Where Temple's bound loses for ¹A₁′, ³E₁′ and ¹E₁′ in two electrons on six charges 3/4 (centred pentagon, R = 2.5 bohr)

Two electrons move in the continuum around fixed point charges: X(2), X(3), X(4), X(5) and X(6) go round a regular pentagon, at a distance R from X(1) at its centre, where R = 2.5. In atomic units Ĥ = h₁ + h₂ + 1/r₁₂, with h = −∇²/2 − (3/4)/r_X(1) − (3/4)/r_X(2) − (3/4)/r_X(3) − (3/4)/r_X(4) − (3/4)/r_X(5) − (3/4)/r_X(6). Energies omit the Coulomb energy among the centres, 5·(9/16)/2.5 + 5·(9/16)/2.939 + 5·(9/16)/4.755 ≈ 2.673. The point group is D5h, with X(1) at (0, 0, 0) and X(2) at (2.50, 0, 0) and the others placed by symmetry. In each of the sectors ¹A₁′ (totally symmetric), ³E₁′ (transforming like x) and ¹E₁′, the levels are E₀ ≤ E₁ ≤ …, with each multiplet counted once. How is a trial function's residual spread over kinetic energy, and what does weighting it gain?

Bounds are rounded outwards (lower ones and ρ down, upper ones up), and gaps and percentages come from the printed numbers. Gaps, w and w·m are rounded up, and shares of ‖r‖² down.

Certified lower bounds on the levels of h include −1.7694 (1a₁′), −1.4043 (1e₁′), −1.1232 (2a₁′) and −0.7433 (2e₁′). Their sums bound the levels of Ĥ, as the repulsion is positive. Bazley's projection, 1/r₁₂ ≥ (Q r₁₂ Q)⁻¹ with Q spanned by the pairs of 30 orbitals, restores part of it:

sector | some low configurations without repulsion | Bazley's E₀ ≥ | Bazley's E₁ ≥
¹A₁′ | (1a₁′)² −3.5388, 1a₁′ 2a₁′ −2.8926, (1e₁′)² −2.8086 | −3.0821 | −2.5150
³E₁′ | 1a₁′ 1e₁′ −3.1737, 1e₁′ 2a₁′ −2.5275, 1a₁′ 2e₁′ −2.5127 | −2.8611 | −2.3094
¹E₁′ | 1a₁′ 1e₁′ −3.1737, 1e₁′ 2a₁′ −2.5275, 1a₁′ 2e₁′ −2.5127 | −2.7498 | −2.3094

For a normalized ψ of K symmetrized correlated Gaussians, λ = ⟨Ĥ⟩ is an upper bound and r = (Ĥ − λ)ψ is the residual. If λ < ρ ≤ E₁, then (Ĥ − E₀)(Ĥ − ρ) ≥ 0, which gives Temple's E₀ ≥ λ − ‖r‖²/(ρ − λ). Even with half its kinetic energy, h is certified to stay above −2.2. So with T the electrons' kinetic energy and any s > 0, Ĥ + c ≥ (T + s)/2 for c = 4.4 + s/2. Dividing the product by Ĥ + c discounts the residual's short wavelengths, and gives the weighted bound E₀ ≥ λ − μ(ρ + c)/(ρ − λ) for a certified μ ≥ 2⟨r|(T + s)⁻¹|r⟩. Both norms are rounded up far enough to cover the rounding of λ.

Both norms come from m(t) = ⟨r|exp(−tT)|r⟩, in which kinetic energies above about 1/t are damped: ‖r‖² = m(0), and μ must be at least 2∫exp(−st)m(t)dt over t > 0. That integrand is convex, so trapezoids overestimate it, and any μ ≥ Σ w·m will do. The weight w is exp(−st) times the lengths of the intervals beside t, with 2/s for the unbounded one. Each sector's first table has m for several bases, and that sum for the largest, all rounded up. Its second compares some smaller bases' gaps with their error, estimated by the height δ of their λ above the best one.

¹A₁′ has ρ = −2.515, s = 1 and c = 4.9:

t | m, K = 4 | m, K = 16 | m, K = 64 | w | w·m
0 | 0.251 | 0.0781 | 0.0148 | 0.000100 | 1.48×10⁻⁶
0.0001 | not computed | not computed | 0.00259 | 0.000500 | 1.30×10⁻⁶
0.0005 | not computed | not computed | 0.000683 | 0.00190 | 1.30×10⁻⁶
0.002 | not computed | 0.0197 | 0.000260 | 0.00949 | 2.47×10⁻⁶
0.01 | 0.123 | 0.00582 | 8.67×10⁻⁵ | 0.0476 | 4.13×10⁻⁶
0.05 | 0.0445 | 0.00195 | 2.56×10⁻⁵ | 0.181 | 4.64×10⁻⁶
0.2 | 0.00983 | 0.000438 | 5.89×10⁻⁶ | 0.778 | 4.59×10⁻⁶
1 | 0.00159 | 4.00×10⁻⁵ | 4.12×10⁻⁷ | 1.04 | 4.29×10⁻⁷

The sum is at most 2.04×10⁻⁵. With μ = 2.04×10⁻⁵ and λ = −3.0703574 the gap is 2.04×10⁻⁵·2.385/0.5553574 ≤ 0.0000877, against Temple's 0.0148/0.5553574 ≤ 0.0267. So E₀ ∈ [−3.0704451, −3.0703574].

K | λ | δ | ‖r‖² | μ | Temple gap/δ | weighted gap/δ
1 | −3.001 | 0.0694 | 0.363 | 0.117 | 11 | 8.3
2 | −3.033 | 0.0374 | 0.318 | 0.0697 | 16 | 8.6
4 | −3.057 | 0.0134 | 0.251 | 0.0259 | 35 | 8.5
8 | −3.0676 | 0.00276 | 0.147 | 0.00613 | 96 | 9.6
16 | −3.06981 | 0.000547 | 0.0781 | 0.00137 | 257 | 11

³E₁′ has ρ = −2.31, s = 1 and c = 4.9:

t | m, K = 8 | m, K = 32 | m, K = 128 | w | w·m
0 | 0.145 | 0.0401 | 0.00797 | 0.000100 | 7.97×10⁻⁷
0.0001 | not computed | not computed | 0.000600 | 0.000500 | 3.00×10⁻⁷
0.0005 | not computed | 0.0102 | 0.000208 | 0.00190 | 3.96×10⁻⁷
0.002 | 0.0747 | 0.00386 | 7.36×10⁻⁵ | 0.00949 | 6.99×10⁻⁷
0.01 | 0.0322 | 0.00152 | 2.38×10⁻⁵ | 0.0476 | 1.14×10⁻⁶
0.05 | 0.00944 | 0.000489 | 7.38×10⁻⁶ | 0.181 | 1.34×10⁻⁶
0.2 | 0.00324 | 0.000123 | 1.71×10⁻⁶ | 0.778 | 1.34×10⁻⁶
1 | 0.000365 | 9.89×10⁻⁶ | 1.20×10⁻⁷ | 1.04 | 1.25×10⁻⁷

The sum is at most 6.14×10⁻⁶. With μ = 6.14×10⁻⁶ and λ = −2.8574242 the gap is 6.14×10⁻⁶·2.59/0.5474242 ≤ 0.0000291, against Temple's 0.00797/0.5474242 ≤ 0.0146. So E₀ ∈ [−2.8574533, −2.8574242].

K | λ | δ | ‖r‖² | μ | Temple gap/δ | weighted gap/δ
2 | −2.825 | 0.0324 | 0.271 | 0.0512 | 16 | 7.9
4 | −2.8476 | 0.00982 | 0.203 | 0.0189 | 38 | 9.3
8 | −2.8540 | 0.00342 | 0.145 | 0.00717 | 78 | 10
16 | −2.85663 | 0.000794 | 0.0816 | 0.00186 | 188 | 11
32 | −2.85728 | 0.000144 | 0.0401 | 0.000344 | 509 | 11

¹E₁′ has ρ = −2.31, s = 1 and c = 4.9:

t | m, K = 8 | m, K = 32 | m, K = 128 | w | w·m
0 | 0.183 | 0.0496 | 0.00926 | 0.000100 | 9.26×10⁻⁷
0.0001 | not computed | not computed | 0.00103 | 0.000500 | 5.15×10⁻⁷
0.0005 | not computed | not computed | 0.000401 | 0.00190 | 7.62×10⁻⁷
0.002 | not computed | 0.00772 | 0.000175 | 0.00949 | 1.67×10⁻⁶
0.01 | 0.0567 | 0.00309 | 6.13×10⁻⁵ | 0.0476 | 2.92×10⁻⁶
0.05 | 0.0175 | 0.000909 | 1.91×10⁻⁵ | 0.181 | 3.46×10⁻⁶
0.2 | 0.00519 | 0.000244 | 4.79×10⁻⁶ | 0.778 | 3.73×10⁻⁶
1 | 0.000477 | 2.20×10⁻⁵ | 3.28×10⁻⁷ | 1.04 | 3.42×10⁻⁷

The sum is at most 1.44×10⁻⁵. With μ = 1.44×10⁻⁵ and λ = −2.7371163 the gap is 1.44×10⁻⁵·2.59/0.4271163 ≤ 0.0000874, against Temple's 0.00926/0.4271163 ≤ 0.0217. So E₀ ∈ [−2.7372037, −2.7371163].

K | λ | δ | ‖r‖² | μ | Temple gap/δ | weighted gap/δ
2 | −2.683 | 0.0541 | 0.344 | 0.0874 | 17 | 11
4 | −2.711 | 0.0261 | 0.287 | 0.0424 | 27 | 10
8 | −2.7310 | 0.00612 | 0.183 | 0.0124 | 71 | 12
16 | −2.7354 | 0.00172 | 0.0993 | 0.00359 | 136 | 13
32 | −2.73684 | 0.000276 | 0.0496 | 0.000700 | 421 | 15

At most 2.72 m(t) of ‖r‖² can lie at kinetic energies T < 1/t, so the rest lies higher. That share is shown for the largest basis, using a lower bound on its ‖r‖². The table also gives the factors by which the error and the two norms fall as K grows, and the enclosure's width relative to the ionization energy (the ion's ground energy, from a separate trial function, less this level's upper bound: −1.769 + 3.070 = 1.301 for ¹A₁′, −1.769 + 2.857 = 1.088 for ³E₁′, −1.769 + 2.737 = 0.968 for ¹E₁′).

sector | share of ‖r‖² | K | δ falls by | μ by | ‖r‖² by | width | seconds for the largest basis
¹A₁′ | 1 − 2.72·0.000683/0.0147 ≥ 87% at T > 2000 | 4 → 16 | 24 | 19 | 3.2 | 0.0067% | 36
³E₁′ | 1 − 2.72·0.000600/0.00796 ≥ 79% at T > 10000 | 8 → 32 | 24 | 21 | 3.6 | 0.0027% | 130
¹E₁′ | 1 − 2.72·0.000401/0.00925 ≥ 88% at T > 2000 | 8 → 32 | 22 | 18 | 3.7 | 0.0090% | 130